Casimir bounds for Cr₁₀Fe₂ as a triangulated polyhedron with 12 vertices

Sites 1, 2, 3, 4, 6, 8…12 are Cr³⁺ (s = 3/2); sites 5, 7 are Fe³⁺ (s = 5/2). H = Σ J Sᵢ·Sⱼ over 30 bonds (model values, cm⁻¹):
J = 20 on 1–5, 3–7, 5–12, 7–8
J = 10 on the path 8–9–…–12, 1–2, 1–4, 1–6, 2–3, 2–4, 2–6, 3–4, 3–6, 4–9, 6–11, 8–10, 8–11, 9–12, 10–12
J = −4 on 4–5, 4–7, 5–6, 5–9, 5–11, 6–7, 7–9, 7–11
Bound E₀, the lowest of its 3.8×10⁷ energies, by splitting H into solvable pieces.

Bounds are rounded outwards (lower ones down, upper ones up). Gaps, the slack and its shares come from the printed numbers.

If H is a sum of pieces, E₀ is at least the sum of their lowest eigenvalues. S(A) sums the spins on the sites A, so S(A)² = Σ s(s+1) + 2Σ Sᵢ·Sⱼ. Two such spins of sizes a and b, coupled to c (written a ⊗ b → c), have S(A)·S(B) = [c(c+1) − a(a+1) − b(b+1)]/2. Images are under the 8 symmetries generated by (1 3)(5 7)(8 12), (4 6)(9 11) and (1 12)(2 10)(3 8)(4 9)(6 11).

Minimizing each bond, E₀ ≥ −18×10×(3/2)×(3/2 + 1) − 4×20×(3/2)×(5/2 + 1) − 8×4×(3/2)×(5/2) = −1215. That would need S₁·S(2,4,5,6) = −3×3.75 − 5.25 = −16.5, below its minimum −12.

A star is a site with some of its neighbours. A linear program shares the couplings among stars:
  5 S₁·S(2,4,5,6) ≥ −5×(3/2)×(7 + 1) = −60; likewise S₃·S(2,4,6,7), S₈·S(7,9,10,11) and S₁₂·S(5,9,10,11)
  5 S₂·S(1,3,4,6) ≥ −5×(3/2)×(6 + 1) = −52.5; likewise S₁₀·S(8,9,11,12)
  5 S₄·S(1,2,3,9) ≥ −5×(3/2)×(6 + 1) = −52.5; likewise S₆·S(1,2,3,11), S₉·S(4,8,10,12) and S₁₁·S(6,8,10,12)
  15 S₅·S(1,12) ≥ −15×(5/2)×(3 + 1) = −150; likewise S₇·S(3,8)
  −4 S₄·S₅ ≥ −4×(3/2)×(5/2) = −15; likewise S₄·S₇, S₅·S₆, S₅·S₉, S₅·S₁₁, S₆·S₇, S₇·S₉ and S₇·S₁₁
Pairs in several pieces get their full J: 2×5 = 10 on 1–2, 1–4, 2–4, 4–9; 15 + 5 = 20 on 1–5 (and pairs equivalent by symmetry). So E₀ ≥ −4×60 − 2×52.5 − 4×52.5 − 2×150 − 8×15 = −975. No weights do better: ⟨Sᵢ·Sⱼ⟩ = −2.5 on 1–2; −2.25 on 1–4; −5 on 1–5; −2.75 on 2–4; 3.75 on 4–5; −3.25 on 4–9 (and images) obeys all such inequalities at this energy. But it makes S(1,2,4)² = 11.25 + 2×(−2.5 − 2.25 − 2.75) = −3.75, below its minimum 0.75.

Adding triangles:
  5 S₄·S(1,3,9) ≥ −5×(3/2)×(9/2 + 1) = −41.25; likewise S₆·S(1,3,11), S₉·S(4,8,12) and S₁₁·S(6,8,12)
  2.5 S(1,2,4)² ≥ 2.5×(1/2)×(3/2) = 1.875 [8 images]
  20 S₅·S(1,12) ≥ −20×(5/2)×(3 + 1) = −200; likewise S₇·S(3,8)
  −4 S₄·S₅ ≥ −4×(3/2)×(5/2) = −15; likewise S₄·S₇, S₅·S₆, S₅·S₉, S₅·S₁₁, S₆·S₇, S₇·S₉ and S₇·S₁₁
Pairs in several pieces get their full J: 2×5 = 10 on 1–2, 1–4, 2–4, 4–9 (and pairs equivalent by symmetry). Subtract the squares' s(s+1) terms, 60×3.75 = 225. So E₀ ≥ −4×41.25 + 8×1.875 − 2×200 − 8×15 − 225 = −895. Bicliques such as S(4,6)·S(1,2,3,5,7) gain nothing.

S(A)², S(B)² and S(A)·S(B) commute, so mixed pieces are solvable too, bonded or not:
  10 S₁·S(2,4,5,6) + 1.4 S(2,4,5,6)² is least at 3/2 ⊗ 5 → 7/2: 10×(−9) + 1.4×30 = −48 [4 images]
  −0.85 S₅·S(2,4,6,9) + 0.275 S(2,4,6,9)² is least at 5/2 ⊗ 3 → 11/2: −0.85×7.5 + 0.275×12 = −3.075 [8 images]
  −0.55 S(2,4)·S(5,11) + 0.55 S(2,4)² + 0.05 S(5,11)² is least at 2 ⊗ 4 → 6: −0.55×8 + 0.55×6 + 0.05×20 = −0.1 [8 images]
  −3.8 S(4,9)·S(5,7) + 3.9 S(4,9)² is least at 2 ⊗ 5 → 7: −3.8×10 + 3.9×6 = −14.6 [2 images]
  5 S(1,5,12)² ≥ 5×(1/2)×(3/2) = 3.75; likewise S(3,7,8)²
  −10 S₁·S₁₂ ≥ −10×(3/2)×(3/2) = −22.5; likewise S₃·S₈
  −7.8 S₄·S₆ ≥ −7.8×(3/2)×(3/2) = −17.55; likewise S₉·S₁₁
Pairs in several pieces get their full J: 2×10 = 20 on 1–5; 10 − 10 = 0 on 1–12; 2×2.8 + 2×1.1 + 4×0.55 = 10 on 2–4; 2.8 − 2×0.55 − 2×0.85 = 0 on 2–5; 2×0.55 − 2×0.55 = 0 on 2–9; 2.8 + 0.1 − 0.55 − 3×0.85 − 3.8 = −4 on 4–5; 2×2.8 + 4×0.55 − 7.8 = 0 on 4–6; 7.8 + 4×0.55 = 10 on 4–9; 4×0.55 − 4×0.55 = 0 on 4–11 (and pairs equivalent by symmetry). Subtract the squares' s(s+1) terms, 70.4×3.75 + 16×8.75 = 404. So E₀ ≥ −4×48 − 8×3.075 − 8×0.1 − 2×14.6 + 2×3.75 − 2×22.5 − 2×17.55 − 404 = −723.2.

Any state's mean energy bounds E₀ from above. A collinear state with 4, 5, 6, 7, 9, 11 down frustrates 1–2, 2–3, 4–9, 6–11, 8–10, 10–12 and gives −4×75 − 12×22.5 − 8×15 + 6×22.5 = −555. In a coupled state Sᵢ acts as gᵢS(A) (projection theorem), with g = 1 at first. Joining A to B adds the energy K times the product S(A)·S(B), where K = Σ J gᵢgⱼ over the bonds between them:
  Align S(1,8) to 3: g = 1/2.
  Align S(4,6) to 3: g = 1/2.
  Align S(9,11) to 3: g = 1/2.
  S(9,11) with S₁₀, 3 ⊗ 3/2 → 5/2: product (8.75 − 12 − 3.75)/2 = −3.5, K = 2×10×(1/2) = 10, energy −35; g scales by (12 − 3.5)/8.75 = 34/35 and 1/35.
  S₅ with S(9,10,11), 5/2 ⊗ 5/2 → 5: product (30 − 8.75 − 8.75)/2 = 6.25, K = −2×4×(17/35) = −136/35, energy −170/7; g scales by 1/2 and 1/2.
  S₂ with S(4,6), 3/2 ⊗ 3 → 5/2: product (8.75 − 3.75 − 12)/2 = −3.5, K = 2×10×(1/2) = 10, energy −35; g scales by (3.75 − 3.5)/8.75 = 1/35 and 34/35.
  S(2,4,6) with S₇, 5/2 ⊗ 5/2 → 5: product (30 − 8.75 − 8.75)/2 = 6.25, K = −2×4×(17/35) = −136/35, energy −170/7; g scales by 1/2 and 1/2.
  S(2,4,6,7) with S₃, 5 ⊗ 3/2 → 7/2: product (15.75 − 30 − 3.75)/2 = −9, K = 10×(1/70) + 2×10×(17/70) + 20×(1/2) = 15, energy −135; g scales by (30 − 9)/15.75 = 4/3 and −1/3.
  S(5,9,10,11) with S₁₂, 5 ⊗ 3/2 → 7/2: product (15.75 − 30 − 3.75)/2 = −9, K = 20×(1/2) + 2×10×(17/70) + 10×(1/70) = 15, energy −135; g scales by (30 − 9)/15.75 = 4/3 and −1/3.
  S(2,3,4,6,7) with S(5,9,10,11,12), 7/2 ⊗ 7/2 → 7: product (56 − 15.75 − 15.75)/2 = 12.25, K = −4×4×(34/105)×(2/3) + 2×10×(34/105)×(34/105) = −2992/2205, energy −748/45; g scales by 1/2 and 1/2.
  S(1,8) with S(2…7,9,10,11,12), 3 ⊗ 7 → 4: product (20 − 12 − 56)/2 = −24, K = 2×10×(1/105)×(1/2) + 4×10×(17/105)×(1/2) + 2×20×(1/3)×(1/2) = 10, energy −240.
So E₀ ≤ −2×35 − 2×170/7 − 2×135 − 748/45 − 240 < −645.19, with S = 4.

method | certified E₀ | relative gap to −678.27
30 bonds | ≥ −1215.00 | 79%
+ 408 stars | ≥ −975.00 | 44%
+ 20 triangles | ≥ −895.00 | 32%
+ 87 bicliques | ≥ −895.00 | 32%
28 pieces as above | ≥ −723.20 | 6.6%
best mixed pieces found on pairs, ≤ 6 connected sites, stars or bicliques (0.5 s) | ≥ −721.98 | 6.4%
SDP, ⟨O†O⟩ ≥ 0 for O linear in the spins (18 moments, <0.1 s) | ≥ −919.97 | 36%
SDP, O quadratic (411 moments, 0.5 s) | ≥ −684.47 | 0.91%
collinear | ≤ −555.00 | 18%
coupled | ≤ −645.19 | 4.9%
matrix-product state (80 multiplets kept, S = 4, 5 s) | ≤ −678.27 | 0

Uncertified ⟨Sᵢ·Sⱼ⟩, averaged over images, in the matrix-product state (coupled state in brackets): −0.29 (−0.12) on 1–2, −1.95 (−2.06) on 1–4, −4.58 (−4.25) on 1–5, −1.61 (−1.75) on 2–4, 2.64 (2.84) on 4–5, 0.22 (1.28) on 4–9. The last split's slack, −678.27 + 723.2 = 44.93, divides among its pieces by how far their means in that state (from unrounded correlations) exceed their minima:
piece | mean | minimum | share with images
5 S(1,5,12)² | 11.0 | 3.75 | 32%
−3.8 S(4,9)·S(5,7) + 3.9 S(4,9)² | −9.1 | −14.6 | 24%
10 S₁·S(2,4,5,6) + 1.4 S(2,4,5,6)² | −46.22 | −48 | 16%
−0.85 S₅·S(2,4,6,9) + 0.275 S(2,4,6,9)² | −2.45 | −3.075 | 11%
−0.55 S(2,4)·S(5,11) + 0.55 S(2,4)² + 0.05 S(5,11)² | 0.48 | −0.1 | 10%
−10 S₁·S₁₂ | −21.3 | −22.5 | 5%
−7.8 S₄·S₆ | −17.42 | −17.55 | 1%
Rounding makes the shares total 99%.